A Peierls distortion of the Hubbard model on the stub chain at n = 1

Spin-½ electrons move on an infinite one-dimensional lattice with sites A, B and C in each cell. Each cell's bonds, with the far end's cell offset in brackets, are of two types:
  α (backbone): A–B, B–A(1), with t = 1
  β (stubs): A–C, with t = 2
Coordination numbers are 3 for A, 2 for B, and 1 for C.

  H = −Σ_bonds t T_ij + Σ_sites (U/2) q_i²,

with T_ij = Σ_σ (c†_iσ c_jσ + h.c.) and q_i = n_i − 1. Here U = 6. There is n = 1 electron per site, and e is the ground-state energy per site. A static distortion multiplies t by 1 + u on A–B, and by 1 − u on B–A(1), at an elastic cost Ku² per site, with |u| ≤ 1. For which K does the minimum of Φ = e(u) + Ku² provably lie at u ≠ 0, and where?

Bounds on e, Φ and |u| are rounded outwards (lower ones down, upper ones up), and the limits on K down. Gaps come from the printed numbers.

Lower bounds come from Anderson's argument. In a symmetry-averaged state equivalent terms have equal means, so one cell of H has the same mean as any cluster operator h with the same total coefficient for each type of term. That mean is at least the lowest level of h over all particle numbers. At u ≠ 0 only the symmetries that keep the distortion count, so some types split. The coefficients are optimized on the sites B0 A1 B1 C1, and then on B0 A1 B1 C1 A2 B2 C2, there with T_ij and S_i·S_j allowed on further pairs (S_i the spin at i), in 2 s a point. Sites are named by position, so B1 is site B of cell 1. Upper bounds are from matrix-product states of bond dimension up to 56. The gap between the two is given relative to the energy 0.7945 that the undistorted trial state gains over uncorrelated sites, filled at random so as to minimize just the on-site terms. These have energy 0.

At u = 0, with sites numbered from 1 as listed, the coefficients on four sites round to
  h = −2(T_12 + T_23)/2 − 2 T_24 + 3 q_2² + 3(q_1² + q_3²)/2 + 3 q_4².
With 0, 1, 2, … electrons the lowest levels are about 9.00, 3.72, 0.09, −1.30, −2.521, −1.30, 0.09, 3.72, 9.00. The proved minimum gives e ≥ −2.5209/3 = −0.8403.

At u = 0.5, the coefficients on four sites round to
  h = −1.5 T_23 − 0.5 T_12 − 2 T_24 + 3 q_2² − 0.02 q_1² + 3.02 q_3² + 3 q_4².
The levels are about 9.00, 3.47, −0.67, −2.573, −2.573, −2.573, −0.67, 3.47, 9.00. The proved minimum gives e ≥ −2.5735/3 ≥ −0.8579.

The table's other lower bounds, including all those on 7 sites, come from separate certificates that are not shown. Unless stated otherwise, what follows uses the better lower bound in each row.
u | lower bound, 4 sites | lower bound, 7 sites | upper bound | gap
0 | −0.8403 | −0.7963 | −0.7945 | 0.23%
0.1 | −0.8406 | −0.7981 | – | –
0.2 | −0.8414 | −0.8036 | −0.8021 | 0.19%
0.3 | −0.8428 | −0.8129 | −0.8115 | 0.18%
0.4 | −0.8475 | −0.8261 | −0.8249 | 0.15%
0.5 | −0.8579 | −0.8433 | −0.8424 | 0.11%
0.6 | −0.8737 | −0.8645 | −0.8639 | 0.076%
0.8 | −0.9217 | −0.9195 | −0.9192 | 0.038%
1 | −0.9903 | −0.9903 | – | –

The lattice distorts if some trial state has Φ below the lower bound at u = 0:
  u = 0.2: (−0.7963 + 0.8021)/0.2² proves it for K < 0.145
  u = 0.3: (−0.7963 + 0.8115)/0.3² proves it for K < 0.168
  u = 0.4: (−0.7963 + 0.8249)/0.4² proves it for K < 0.178
  u = 0.5: (−0.7963 + 0.8424)/0.5² proves it for K < 0.184
  u = 0.6: (−0.7963 + 0.8639)/0.6² proves it for K < 0.187
  u = 0.8: (−0.7963 + 0.9192)/0.8² proves it for K < 0.192
So u ≠ 0 for every K < 0.192. The bound from four sites would reach K < 0.123. If the trial energy at u = 0 were exact, the limit would be 0.194.

A symmetry reverses u, and e is concave in u since H is linear in it. So between grid points e lies above the chords of the lower bounds. At K = 0.15 the best trial state has Φ ≤ −0.9192 + 0.15 × 0.8² ≤ −0.8232.
range of u | slope of the chord | Φ is at least | verdict
0 to 0.1 | −0.018 | −0.7969 | excluded
0.1 to 0.2 | −0.055 | −0.7977 | excluded
0.2 to 0.3 | −0.093 | −0.7994 | excluded
0.3 to 0.4 | −0.132 | −0.8021 | excluded
0.4 to 0.5 | −0.172 | −0.8058 | excluded
0.5 to 0.6 | −0.212 | −0.8105 | excluded
0.6 to 0.8 | −0.275 | −0.8235 | possible
0.8 to 1 | −0.354 | −0.8403 | possible
Solving for the crossings, and rounding outwards, leaves 0.79 ≤ |u| ≤ 1.

At K = 0.11, u = 0.8 gives Φ ≤ −0.8488, which leaves 0.79 ≤ |u| ≤ 1. At K = 0.3, u = 0 gives Φ ≤ −0.7945, which leaves |u| ≤ 0.14. At K = 1, u = 0 gives Φ ≤ −0.7945, which leaves |u| ≤ 0.06.